A Schur complement for hard-core bosons on a graph of eight sites and 14 bonds

The bonds ⟨ij⟩ are 1–2, 1–3, 1–4, 2–5, 2–6, 3–5, 3–7, 4–6, 4–7, 4–8, 5–8, 6–7, 6–8, 7–8. N bosons, at most one to a site, have H = Σ [V nᵢnⱼ − t(bᵢ†bⱼ + bⱼ†bᵢ)]. Enclose the lowest eigenvalue E₀ for
  (a) N = 6; t = 2; V = 8 on 1–4, 2–6, 3–7, 4–8, 5–8, 6–7 and 1 elsewhere
  (b) N = 6; t = 1; V = 3
  (c) N = 6; t = 2; V = 3

Bounds, including intermediate ones, are rounded outwards (lower ones down, upper ones up). Percentages come from the rounded numbers as printed.

(a) No off-diagonal element is positive, so by Perron–Frobenius some ground state is nonnegative and has every symmetry. Up to the site permutations (1 2 5 3)(4 6 8 7) and (1 5)(4 8), the amplitudes (with their weights) are ψ₁ on 11111100 (4), ψ₂ on 11111001 (2), ψ₃ on 11110110 (4), ψ₄ on 11110101 (8), ψ₅ on 11100111 (4), ψ₆ on 11010111 (4), ψ₇ on 10011111 (2). The weight w counts the configurations that share an amplitude. H is symmetric for the squared norm Σ wψ², and ⟨H⟩ = Σ wψ(Hψ)/Σ wψ². On the amplitudes, H acts as
  (Hψ)₁ = 17ψ₁ − 4ψ₂ − 4ψ₄
  (Hψ)₂ = −8ψ₁ + 28ψ₂ − 4ψ₅
  (Hψ)₃ = 36ψ₃ − 8ψ₄ − 2ψ₅
  (Hψ)₄ = −2ψ₁ − 4ψ₃ + 26ψ₄ − 4ψ₅ − 2ψ₆
  (Hψ)₅ = −2ψ₂ − 2ψ₃ − 8ψ₄ + 28ψ₅ − 2ψ₇
  (Hψ)₆ = −4ψ₄ + 37ψ₆ − 4ψ₇
  (Hψ)₇ = −4ψ₅ − 8ψ₆ + 36ψ₇

Single out ψ₁, which has the lowest diagonal entry. Call its index a, and write Hₐₖ for the coefficient of ψₖ in (Hψ)ₐ. The block Q of the other amplitudes has no positive off-diagonal element. So for any positive vector u, it exceeds the diagonal matrix of the ratios dₖ = (Qu)ₖ/uₖ by a sum of squares. Eliminating those amplitudes then proves H ≥ E, if E is below every dₖ and Σₖ HₐₖHₖₐ/(dₖ − E) ≤ Hₐₐ − E. With u = (1, …, 1) the ratios are 24, 26, 16, 14, 29, 24, and E = 12.14 passes:
  32/(24 − 12.14) + 8/(16 − 12.14) ≤ 4.7707 ≤ 17 − 12.14 = 4.86.

With u = (4, 1, 2, 2, 1, 1) the ratios are 26, 16, 19, 14, 25, 20, and E = 13.14 passes:
  32/(26 − 13.14) + 8/(19 − 13.14) ≤ 3.8536 ≤ 17 − 13.14 = 3.86.

For an upper bound, ψ = (17, 11, 2, 5, 5, 1, 1) has Hψ = (225, 152, 22, 66, 72, 13, 8) and ⟨H⟩ = (15300 + 3344 + 176 + 2640 + 1440 + 52 + 16)/(1156 + 242 + 16 + 200 + 100 + 4 + 2) = 2871/215 ≤ 13.3535. Second-order perturbation theory, Hₐₐ − Σₖ HₐₖHₖₐ/(Hₖₖ − Hₐₐ), gives 17 − 32/11 − 8/9 ≈ 13.202, within the bounds.

Hence 13.14 ≤ E₀ ≤ 13.3535, a gap of 2.8% of the trial energy's depth below the best unsymmetrized configuration (at 21). Numerically (uncertified) E₀ ≈ 13.3430, so the lower bound has 95% of the slack.

(b) Now
  (Hψ)₁ = 19ψ₁ − 2ψ₂ − 2ψ₄
  (Hψ)₂ = −4ψ₁ + 21ψ₂ − 2ψ₅
  (Hψ)₃ = 24ψ₃ − 4ψ₄ − ψ₅
  (Hψ)₄ = −ψ₁ − 2ψ₃ + 20ψ₄ − 2ψ₅ − ψ₆
  (Hψ)₅ = −ψ₂ − ψ₃ − 4ψ₄ + 21ψ₅ − ψ₇
  (Hψ)₆ = −2ψ₄ + 27ψ₆ − 2ψ₇
  (Hψ)₇ = −2ψ₅ − 4ψ₆ + 24ψ₇

Single out ψ₁. With u = (12, 6, 10, 11, 3, 4) the ratios are 115/6, 31/2, 163/10, 169/11, 53/3, 31/2, and E = 15.18 passes:
  8/(115/6 − 15.18) + 2/(163/10 − 15.18) ≤ 3.7925 ≤ 19 − 15.18 = 3.82.

For an upper bound, ψ = (10, 10, 5, 8, 9, 2, 3) has Hψ = (154, 152, 79, 120, 139, 32, 46) and ⟨H⟩ = (6160 + 3040 + 1580 + 7680 + 5004 + 256 + 276)/(400 + 200 + 100 + 512 + 324 + 16 + 18) ≤ 15.2841. Second-order perturbation theory gives 19 − 4 − 2 = 13, provably too low.

Hence 15.18 ≤ E₀ ≤ 15.2841, a gap of 1.8% of the trial energy's depth below the best unsymmetrized configuration (at 21). Numerically E₀ ≈ 15.2783, so the lower bound has 94% of the slack.

(c) Now
  (Hψ)₁ = 17ψ₁ − 4ψ₂ − 4ψ₄
  (Hψ)₂ = −8ψ₁ + 21ψ₂ − 4ψ₅
  (Hψ)₃ = 24ψ₃ − 8ψ₄ − 2ψ₅
  (Hψ)₄ = −2ψ₁ − 4ψ₃ + 19ψ₄ − 4ψ₅ − 2ψ₆
  (Hψ)₅ = −2ψ₂ − 2ψ₃ − 8ψ₄ + 21ψ₅ − 2ψ₇
  (Hψ)₆ = −4ψ₄ + 27ψ₆ − 4ψ₇
  (Hψ)₇ = −4ψ₅ − 8ψ₆ + 24ψ₇

Single out ψ₁. With u = (12, 8, 11, 12, 4, 6) the ratios are 17, 10, 11, 28/3, 10, 32/3, and E = 9 passes:
  32/(17 − 9) + 8/(11 − 9) ≤ 8.0000 ≤ 17 − 9 = 8.

With u = (32, 20, 29, 31, 10, 14) the ratios are 137/8, 93/10, 327/29, 287/31, 49/5, 66/7, and E = 9.17 passes:
  32/(137/8 − 9.17) + 8/(327/29 − 9.17) ≤ 7.8216 ≤ 17 − 9.17 = 7.83.

For an upper bound, ψ = (10, 10, 6, 9, 10, 3, 4) has Hψ = (94, 90, 52, 81, 98, 29, 32) and ⟨H⟩ = (3760 + 1800 + 1248 + 5832 + 3920 + 348 + 256)/(400 + 200 + 144 + 648 + 400 + 36 + 32) = 4291/465 ≤ 9.2280. Second-order perturbation theory gives 17 − 8 − 4 = 5, provably too low.

Hence 9.17 ≤ E₀ ≤ 9.2280, a gap of 0.49% of the trial energy's depth below the best unsymmetrized configuration (at 21). Numerically E₀ ≈ 9.2191, so the lower bound has 85% of the slack.